The dipole moment μ_z of InF from density matrices under an energy cap

InF has a bond of 2.01 Å, with z pointing from In to F. Ĥ is the Coulomb Hamiltonian of 10 electrons (20 more are frozen) in 8 orbitals: 5σ² 6σ² 3π⁴ 7σ² of Hartree–Fock (RHF) in def2-TZVP (whose core potential replaces a further 28 electrons, not counted in the labels), and the span of their 3 most occupied MP2 natural virtuals. Its rounded integrals define a finite-basis problem, not the continuum one. Energies are in mEh, with totals counted from E(RHF) = −288.756 Eh. The Fock levels are 5σ −1019, 6σ −574, 3π −535, 7σ −353, 4π 727 and 8σ 807. Percentages are uncertified weights of vectors in excitations i → a of the RHF determinant (only the largest are listed).

ψ is the lowest of 328 ¹A₁ states (in C₂v), and A is the dipole moment μ_z, Σqz over all charges q, about the centre of nuclear charge (in D). Operators are projected on these states. Enclose ⟨A⟩ in ψ by semidefinite programs over the 352 elements of the one- and two-electron density matrices, given the electron number N, the spin S and an upper bound U on the energy. Bounds are rounded outwards. Widths are taken from the printed bounds; other table entries, intermediate steps and diagnostics use unrounded values.

The one-electron matrix of A has the rounded eigenvalues −8.3, −8.08 (×2), −4.31, −4.24 (×2), 1.47, 4.53, and the frozen electrons add 33.77. Filling the unrounded ones from either end with 5 pairs gives A₋ = −32.3 ≤ A ≤ A₊ = 20.2. Shell by shell, RHF gives 33.772 (frozen electrons) + 2×1.227 (5σ) − 2×6.855 (6σ) − 4×7.933 (3π) + 2×2.907 (7σ) ≈ −3.40. Every state has ⟨O†O⟩ ≥ 0 for O ~ aa (D), a†a† (Q) and a†a (G), and ⟨O†O + OO†⟩ ≥ 0 for aaa (T1) and a†aa (T2). For O ~ a†a that keep its spin and spatial symmetry, the eigenstate ψ also obeys 8 Brillouin equations ⟨[Ĥ, O]⟩ = 0 (B) and, being the lowest, stability, ⟨[O†, [Ĥ, O]]⟩ ≥ 0 (St). So ⟨A⟩ lies between the extremes of A over all density matrices that pass these tests and have ⟨Ĥ⟩ ≤ U; no gap is needed. With U = −84.82, from full CI, verified dual solutions give these intervals, whose widths are in units of 0.229, the distance from RHF's −3.402 to the uncertified true −3.173:
conditions | largest block | seconds | energy ≥ | ⟨A⟩ | width
D and occupations ≤ 2 | 16 | 0.15 | −7478 | [−30.1, 14.3] | 190
DQ | 16 | 0.26 | −489 | [−9.5, 3.5] | 57
DQG | 24 | 0.57 | −87.5 | [−3.63, −2.78] | 3.7
DQG + B | 24 | 0.39 | −87.5 | [−3.28, −3.08] | 0.87
DQG + T1 + T2 | 160 | 8.9 | −85.02 | [−3.29, −3.05] | 1.0
DQG + T1 + T2 + B | 160 | 10 | −85.02 | [−3.197, −3.146] | 0.22

B removes 76% of the DQG width. It cannot raise the energy bound, since the relaxed set is closed under orbital rotations. T1 and T2 take the distance from that bound to U from 2.68 to 0.2, for which a square-root law predicts a width of 0.85×√(0.2/2.68) ≈ 0.23; it is 0.24. Keeping occupations between 0 and 2, DQG + B gives [−3.31, −3.05] without D, [−3.48, −2.99] without Q and [−7.0, 1.6] without G.

On states of this N and S, with the squares O†O sorted by O's spin, the DQG certificates read, with rounded multipliers, A + 3.63 ⪰ 0.0857(U − Ĥ) + squares, whose mean in ψ includes 42% from singlet G, 20% from singlet Q and 19% from triplet G; and −2.78 − A ⪰ 0.0764(U − Ĥ) + squares, whose mean in ψ includes 49% from singlet G, 17% from singlet Q and 17% from triplet Q. DQG's extreme one-electron density matrices (uncertified) differ most in:
element | of A | at the minimum | in ψ | at the maximum
7σ–8σ | 2.75 | −0.076 | −0.008 | 0.056
5σ–8σ | 0.51 | −0.013 | −0.004 | 0.004
6σ–8σ | 0.65 | 0.003 | 0.005 | 0.014
3π–4π | 0.74 | 0.014 | 0.016 | 0.020
The minimum has |⟨[Ĥ, O]⟩| = 140 for the rotation of 7σ into 8σ, and a violated doublet T2 condition, led by a†(7σ) a(7σ) a(8σ). The maximum has |⟨[Ĥ, O]⟩| = 130 for the rotation of 7σ into 8σ, and a violated doublet T2 condition, led by a†(7σ) a(7σ) a(8σ).

Looser caps give these intervals, beside the extremes over genuine states under the same cap:
cap U | all ¹A₁ states (uncertified) | DQG | DQG + B | DQG + B + St
none | – | [−32.3, 20.2] | [−29.1, 19.7] | [−21.7, 8.7]
0 (RHF) | [−6.0, −1.1] | [−6.1, −1.1] | [−4.2, −2.4] | [−4.2, −2.4]
−80.8 (CISD) | [−3.7, −2.7] | [−3.9, −2.5] | [−3.35, −3.01] | [−3.35, −3.01]
−84.82 (full CI) | [−3.198, −3.149] | [−3.63, −2.78] | [−3.28, −3.08] | [−3.28, −3.08]

Under the RHF and CISD caps, DQG + B gives a narrower interval than perfect knowledge of which density matrices belong to states would. With no cap, B and St leave 58% of DQG's interval, and B alone 93%. The RHF value, −3.4023, is first excluded by DQG + B, and DQG + T1 + T2 + B proves that correlation in this space raises ⟨A⟩ by 0.205 to 0.257 D. ⟨A⟩ is negative, as DQG is the first to prove, so that the F end is the negative one.